LiB⁷⁺ at a bond length of 0.2: a lower bound from the local energy, built term by term

An electron moves around two fixed nuclei on the z axis: A, of charge 5, at z = −0.1, and B, of charge 3, at z = 0.1. The boron nucleus is A, not B. The electron's distances are a from A and b from B. E is the ground-state energy. In atomic units, without the constant Coulomb energy between A and B,
  H = −∇²/2 + V, with V = −5/a − 3/b.
A large variational calculation gives E ≈ −25.3246 (computed), and the continuum starts at 0. The task is to prove a lower bound without a basis set.

Use the prolate spheroidal coordinates λ = 5(a + b) and μ = 5(a − b), and let p = λ² − μ², so that λ ≥ 1, −1 ≤ μ ≤ 1 and V = 20μ/p − 80λ/p. The lowest state is unique and has no nodes, so it is a function of λ and μ. With Δ = ∇²,
  |∇λ|² = 100(λ² − 1)/p, |∇μ|² = 100(1 − μ²)/p, ∇λ·∇μ = 0, Δλ = 200λ/p, Δμ = −200μ/p.

The local energy of φ = exp(−S) is
  W = Hφ/φ = V + ΔS/2 − |∇S|²/2.
For any state ψ of this form, integration by parts gives ⟨ψ|H − W|ψ⟩ = ∫|∇ψ − ψ∇φ/φ|²/2 ≥ 0, so E ≥ inf W (Barta's inequality). Here S must be finite inside the region. It may have cusps, but no kink across a surface, which would add a delta function to W. W is concave in the coefficients of S, so optimizing them is a convex problem with one constraint for each configuration, and only a few constraints are active. Adding a multiple of f to S changes W at the rate Δf/2 − ∇S·∇f. It can raise the best bound by at most its coefficient times the sum of these rates, weighted by the active constraints' Lagrange multipliers. Limits are for ε → 0⁺. Where W diverges, the constraint is that its leading coefficient is not negative, and the rates are those of that coefficient. The rates use the printed coefficients. Multipliers and optimized values are only computed. The multipliers add up to 1, apart from those where W diverges, and negligible ones are left out. “Proved” means that W ≥ the bound, with its denominators cleared, was verified rigorously for all configurations by Bernstein subdivision. Proved bounds are rounded down, and the gaps and their percentages come from the bounds and E as printed.

Start with S = αλ + βμ, for which
  W = −50α²(λ² − 1)/p − 50β²(1 − μ²)/p + 20(5α − 4)λ/p + 20(1 − 5β)μ/p.
With β = 0.2 and α = 0.8, E ≥ −32 is proved, which leaves a gap of 6.7 to the computed E.
At the optimum, the active constraints are:
  (1) λ = 3, μ = 1 (on the axis, 0.20 from B): W = −50α² + 75α/2 − 25β/2 − 55/2, multiplier 1
  (2) λ = 1, μ = ε − 1 (at A): εW → 50α + 50β − 50, multiplier 0.55
  (3) λ = 1 + ε, μ = 1 (at B): εW → 50α − 50β − 30, multiplier 0.3
Constraint (1) lies on μ = 1, where
  W = −50α² + 20(1 − 5β)/(λ² − 1) + 20(5α − 4)λ/(λ² − 1).

Each new term comes from a scan of simple ones, with constants sized from the variational wave function. Every candidate in turn is added, with all the coefficients roughly optimized, and one is picked by how much of the gap it closes, with a penalty for a long Δf. The other candidates shown are sampled afterwards, favouring those that gain, but leaving out any that beat it or nearly tie. Pairs of the candidates shown are tried too, though some may be skipped. A pair is kept only if it looks clearly better than those tried that include the term picked and have no tiny coefficient. The search also tries dropping a term that it added earlier, or changing any constant in it. These tries are reported only when they are adopted.

Round 1. About 25 candidates are tried for a term γf, including these:
  f = 1/(4 − μ), Δf = (200(1 − μ²)/(4 − μ)³ − 200μ/(4 − μ)²)/p.
  f = λμ, Δf = 0.
  f = μ/(3 + λ), Δf = (−200μ/(3 + λ) − 200λμ/(3 + λ)² + 200μ(λ² − 1)/(3 + λ)³)/p.
  f = ln(4 + μ), Δf = (100(μ² − 1)/(4 + μ)² − 200μ/(4 + μ))/p.
  f = μ², Δf = 200(1 − 3μ²)/p.
One more from the sample is left out, because its weighted sum of rates is unreliable.
With all the coefficients optimized again:
  f | rates at (1), (2), (3) | weighted sum | best γ | bound
  1/(4 − μ) | −1.4, 2, −5.6 | −2.0 | −5.8 | −26.4
  λμ | −80, 0, 0 | −80 | no gain (meaning under about 1% of what is left to gain)
  μ/(3 + λ) | −0.44, 16, −16 | 3.6 | no gain
  ln(4 + μ) | −2.5, 17, −10 | 3.9 | 2.6 | −26.7
  μ² | −25, −100, −100 | −110 | −0.081 | −26.1
Keep μ², so that S = αλ + βμ + γμ².
With γ = −0.08, β = 0.21 and α = 0.68, E ≥ −26.14 is proved, which leaves a gap of 0.82.
At the optimum, the active constraints are:
  (1) λ = 1.98, μ = −0.48 (0.15 from A): multiplier 0.82
  (2) λ = 2, μ = 1 (on the axis, 0.10 from B): W = −50α² + 200α/3 − 100β/3 − 200γ/3 − 140/3, multiplier 0.18

Round 2. About 25 candidates are tried for a term δf, including these:
  f = λ/(3 + λ), Δf = 600(1 + 3λ)/((3 + λ)³(λ² − μ²)).
  f = λ/(10 + λ), Δf = (200λ/(10 + λ) + 200(1 − 2λ²)/(10 + λ)² + 200(λ³ − λ)/(10 + λ)³)/p.
  f = μ⁴/λ², Δf = 600(2μ²/λ² − μ⁴/λ⁴ − 3μ⁴/λ²)/p.
  f = ln(1.2 − μ²), Δf = (200(3μ² − 1)/(1.2 − μ²) + 400(μ⁴ − μ²)/(1.2 − μ²)²)/p.
  f = 1/(4 − μ).
  f = λμ.
  f = ln(2 + μ), Δf = (100(μ² − 1)/(2 + μ)² − 200μ/(2 + μ))/p.
With all the coefficients optimized again:
  f | rates at (1), (2) | weighted sum | best δ | bound
  λ/(3 + λ) | −1.9, −2.6 | −2.0 | −0.28 | −25.58
  λ/(10 + λ) | −0.47, −0.67 | −0.51 | −0.60 | −25.85
  μ⁴/λ² | 7.4, −14 | 3.5 | 0.0054 | −26.11
  ln(1.2 − μ²) | −25, 330 | 39 | 0.0011 | −26.11
  1/(4 − μ) | 0.58, −3.7 | −0.19 | −1.5 | −25.97
  λμ | 14, −68 | −0.76 | no gain
  ln(2 + μ) | 0.11, −11 | −1.9 | −0.096 | −25.98
Keep λ/(3 + λ), so that S = αλ + βμ + γμ² + δλ/(3 + λ).
With δ = −0.28, γ = −0.08, β = 0.213 and α = 0.7086, E ≥ −25.59 is proved, which leaves a gap of 0.27.
At the optimum, the active constraints are:
  (1) λ = 1.61, μ = −0.48 (0.11 from A): multiplier 0.56
  (2) λ = 5.3, μ = −0.5 (0.48 from A): multiplier 0.34
  (3) λ = 1.6, μ = 1 (on the axis, 0.060 from B): multiplier 0.1

Round 3. About 20 candidates are tried for a term ηf, including these:
  f = ln(10 + λ²), Δf = (200(3λ² − 1)/(10 + λ²) + 400(λ² − λ⁴)/(10 + λ²)²)/p.
  f = ln(2 − μ), Δf = (200μ/(2 − μ) − 100(1 − μ²)/(2 − μ)²)/p.
  f = 1/(4 − μ).
  f = λ/(1 + λ), Δf = 200/((1 + λ)²(λ² − μ²)).
  f = ln(3 + λ²), Δf = (200(3λ² − 1)/(3 + λ²) + 400(λ² − λ⁴)/(3 + λ²)²)/p.
  f = μ/(1 + λ), Δf = (−200μ/(1 + λ) − 200λμ/(1 + λ)² + 200μ(λ² − 1)/(1 + λ)³)/p.
With all the coefficients optimized again:
  f | rates at (1), (2), (3) | weighted sum | best η | bound
  ln(10 + λ²) | 9.0, −15, 14 | 1.3 | 0.013 | −25.574
  ln(2 − μ) | −7.0, −0.62, 64 | 2.3 | 0.12 | −25.435
  1/(4 − μ) | 0.90, 0.079, −7.1 | −0.18 | −1.5 | −25.412
  λ/(1 + λ) | −0.41, −1.6, −0.41 | −0.81 | −0.037 | −25.563
  ln(3 + λ²) | 14, −19, 22 | 3.6 | 0.0078 | −25.565
  μ/(1 + λ) | 4.0, −0.65, −24 | −0.38 | no gain
Keep 1/(4 − μ), so that S = αλ + βμ + γμ² + δλ/(3 + λ) + η/(4 − μ).
With η = −1.5, δ = −0.29, γ = −0.054, β = 0.3092 and α = 0.706, E ≥ −25.417 is proved, which leaves a gap of 0.092.
At the optimum, the active constraints are:
  (1) λ = 1.61, μ = −0.62 (0.099 from A): multiplier 0.389
  (2) λ = 5.2, μ = −0.6 (0.46 from A): multiplier 0.34
  (3) λ = 1.6, μ = 0.59 (0.10 from B): multiplier 0.27
  (4) λ = 5, μ = 0.6 (0.44 from B): multiplier 0.001

Round 4. About 19 candidates are tried for a term ζf, including these:
  f = 1/(2 − μ), Δf = (200(1 − μ²)/(2 − μ)³ − 200μ/(2 − μ)²)/p.
  f = λ/(1 + λ).
  f = ln(3 + λ² − μ²), Δf = (400(λ² − μ² − λ⁴ + μ⁴)/(3 + λ² − μ²)² − 200(2 − 3λ² − 3μ²)/(3 + λ² − μ²))/p.
  f = ln(3 − μ²), Δf = (200(3μ² − 1)/(3 − μ²) + 400(μ⁴ − μ²)/(3 − μ²)²)/p.
With all the coefficients optimized again:
  f | rates at (1), (2), (3), (4) | weighted sum | best ζ | bound
  1/(2 − μ) | 4.4, 0.36, −4.6, −0.45 | 0.59 | 0.076 | −25.378
  λ/(1 + λ) | −0.39, −1.7, −0.25, −1.8 | −0.80 | −0.040 | −25.392
  ln(3 + λ² − μ²) | 14, −20, 16, −20 | 2.9 | 0.0064 | −25.400
  ln(3 − μ²) | −4.5, −0.46, −0.63, −0.010 | −2.1 | −0.025 | −25.369
Keep ln(3 − μ²), so that S = αλ + βμ + γμ² + δλ/(3 + λ) + η/(4 − μ) + ζ ln(3 − μ²).
With ζ = −0.025, η = −1.3, δ = −0.29, γ = −0.0656, β = 0.2976 and α = 0.70517, E ≥ −25.371 is proved, which leaves a gap of 0.046.

In all, S = 0.70517λ + 0.2976μ − 0.0656μ² − 0.29λ/(3 + λ) − 1.3/(4 − μ) − 0.025 ln(3 − μ²)
gives E ≥ −25.371. The gap is 0.70% of the first one, and 0.18% of the binding energy. Optimized, all the terms give −25.369, and leaving out one that was added earlier would give:
  without μ²: −25.64
  without λ/(3 + λ): −25.93
  without 1/(4 − μ): −25.57